Is Seidl's plan optimal for three electrons with a softened Coulomb repulsion?

On a continuous line, the unit cells from x = 0 to 13 have constant densities ρ = A 0.1, B 0.1, C 0.1, D 0.2, E 0.4, F 0.4, G 0.5, H 0.4, J 0.3, K 0.2, L 0.1, M 0.1, P 0.1. Pairs at distance d repel with w = 1/√(d² + 64). V is the least mean repulsion of any plan, a joint distribution of the 3 positions with density ρ.

Bounds on V are rounded outwards (lower ones down, upper ones up), and percentages come from the printed numbers. Numbers after “at least” are rounded down, and those after “within” up, as is the constant κ.

With ∫xρ = 19.3 and ∫x²ρ = 147.000, the mean d² of a pair is at most (147.000 − 372.49/3) ≈ 22.84, which would need a fixed centre of mass. As w is falling and convex in d², V ≥ 0.321.

The running totals of ρ are 0.1, 0.2, 0.3, 0.5, 0.9, 1.3, 1.8, 2.2, 2.5, 2.7, 2.8, 2.9, 3. Seidl's plan puts particles where they reach t, t + 1 and t + 2, for t uniform in (0, 1), moving linearly through
t | positions | repulsion, at the unrounded positions
0 | 0, 5.25, 7.5 | 0.316
0.1 | 1, 5.5, 7.75 | 0.325
0.2 | 2, 5.75, 8 | 0.334
0.3 | 3, 6, 8.33 | 0.341
0.5 | 4, 6.4, 9 | 0.345
0.7 | 4.5, 6.8, 10 | 0.339
0.8 | 4.75, 7, 11 | 0.331
0.9 | 5, 7.25, 12 | 0.322
1 | 5.25, 7.5, 13 | 0.313
Integrating over t gives V ≤ 0.33352604. The plan would be optimal if w were convex in d, but w is concave below d ≈ 5.66. The tangent at d = 10.18 stays under w down to 0, and using it on that stretch makes w convex and gives V ≥ 0.31878613. The two differ because neighbours come within 2.25.

A plan on cell centres becomes a continuous one, with the same distances, when all particles slide together across their cells. This one gives V ≤ 0.33094:
probability | cells | d | repulsion, rounded
0.1 | AHH | 7, 7, 0 | 0.09407 + 0.09407 + 0.12500 = 0.31314
0.1 | BHH | 6, 6, 0 | 0.10000 + 0.10000 + 0.12500 = 0.32500
0.1 | CGJ | 4, 6, 2 | 0.11180 + 0.10000 + 0.12127 = 0.33307
0.2 | DGK | 3, 6, 3 | 0.11704 + 0.10000 + 0.11704 = 0.33408
0.1 | EFL | 1, 6, 5 | 0.12403 + 0.10000 + 0.10600 = 0.33003
0.1 | EFM | 1, 7, 6 | 0.12403 + 0.09407 + 0.10000 = 0.31810
0.2 | EGJ | 2, 4, 2 | 0.12127 + 0.11180 + 0.12127 = 0.35434
0.1 | FFP | 0, 7, 7 | 0.12500 + 0.09407 + 0.09407 = 0.31314

For a lower bound, take any plan and round each coordinate up or down at random, independently and without bias, to a mesh of spacing h. That adds a variance of h²/6 on average, so if w″ ≤ κ the repulsion rises by at most κh²/6 for each pair, or κh²/2 in all. Here w″ peaks at d² = 96, and κ = 0.000396 suffices. Whatever the plan, each cell's weight goes equally to its ends, giving node occupations m. So for any potential u on the nodes, the rounded plan costs at least the mesh bound, Σmu + min(repulsion − Σu), minimized over all their configurations. For h = 1, with an optimal u rounded:
x = 0, 1, 2, 3, 4, 5, 6, 7, 8, 9, 10, 11, 12, 13: m = 0.05, 0.1, 0.1, 0.15, 0.3, 0.4, 0.45, 0.45, 0.35, 0.25, 0.15, 0.1, 0.1, 0.05; u = 0.00036, 0.01197, 0.0239, 0.0357, 0.04674, 0.05537, 0.06033, 0.06019, 0.05515, 0.04638, 0.0352, 0.02347, 0.01161, 0
Rounded down, Σmu is 0.139049 and the minimum is 0.19079, with particles at 5, 5 and 11.

Finer meshes, with upper bounds from sliding plans across cells of side h (the best of which stands for V in gap/V), give
h | nodes | mesh bound | κh²/2, rounded up | V ≥ | V ≤ | gap/V | time
1 | 14 | 0.32983 | 0.00020 | 0.32963 | 0.33094 | 0.40% | 0.02 s
1/2 | 27 | 0.33025 | 0.00005 | 0.33020 | 0.33054 | 0.10% | 0.02 s
1/4 | 53 | 0.330379 | 0.000013 | 0.330366 | 0.330452 | 0.026% | 0.05 s
1/8 | 105 | 0.3304116 | 0.0000031 | 0.3304085 | 0.3304294 | 0.0063% | 0.1 s
1/16 | 209 | 0.3304190 | 0.0000008 | 0.3304182 | 0.3304237 | 0.0017% | 0.7 s
1/32 | 417 | 0.33042105 | 0.00000020 | 0.33042085 | 0.33042219 | 0.00041% | 5 s

In the finest mesh plan, particles can coincide, and the centre of mass has variance 0.57, against 1.4 in Seidl's. A particle's mean distance to its nearest neighbour, by its cell, is (uncertified)
cell | A | B | C | D | E | F | G | H | J | K | L | M | P
Seidl's plan | 4.88 | 4.12 | 3.38 | 2.70 | 2.31 | 2.26 | 2.37 | 2.25 | 2.41 | 2.90 | 3.60 | 4.38 | 5.12
mesh plan | 6.87 | 5.64 | 4.40 | 3.10 | 1.47 | 0.63 | 1.85 | 0.50 | 1.80 | 3.30 | 4.63 | 5.91 | 7.10

The best of these bounds are 0.33042085 ≤ V ≤ 0.33042219, so Seidl's plan is too high by at least 0.93%. Changing the range in w = 1/√(d² + s), and taking the better of the mesh h = 1/16 and the bounds from Seidl's plan:
s | V ≥ | V ≤ | Seidl's plan | which is
6.25 | 0.678969 | 0.678992 | 0.678992 | within 0.0034%, but not proved optimal
25 | 0.46763 | 0.46766 | 0.47151 | too high by at least 0.82%
169 | 0.218076 | 0.218079 | 0.219456 | too high by at least 0.63%
576 | 0.122699 | 0.122700 | 0.123046 | too high by at least 0.28%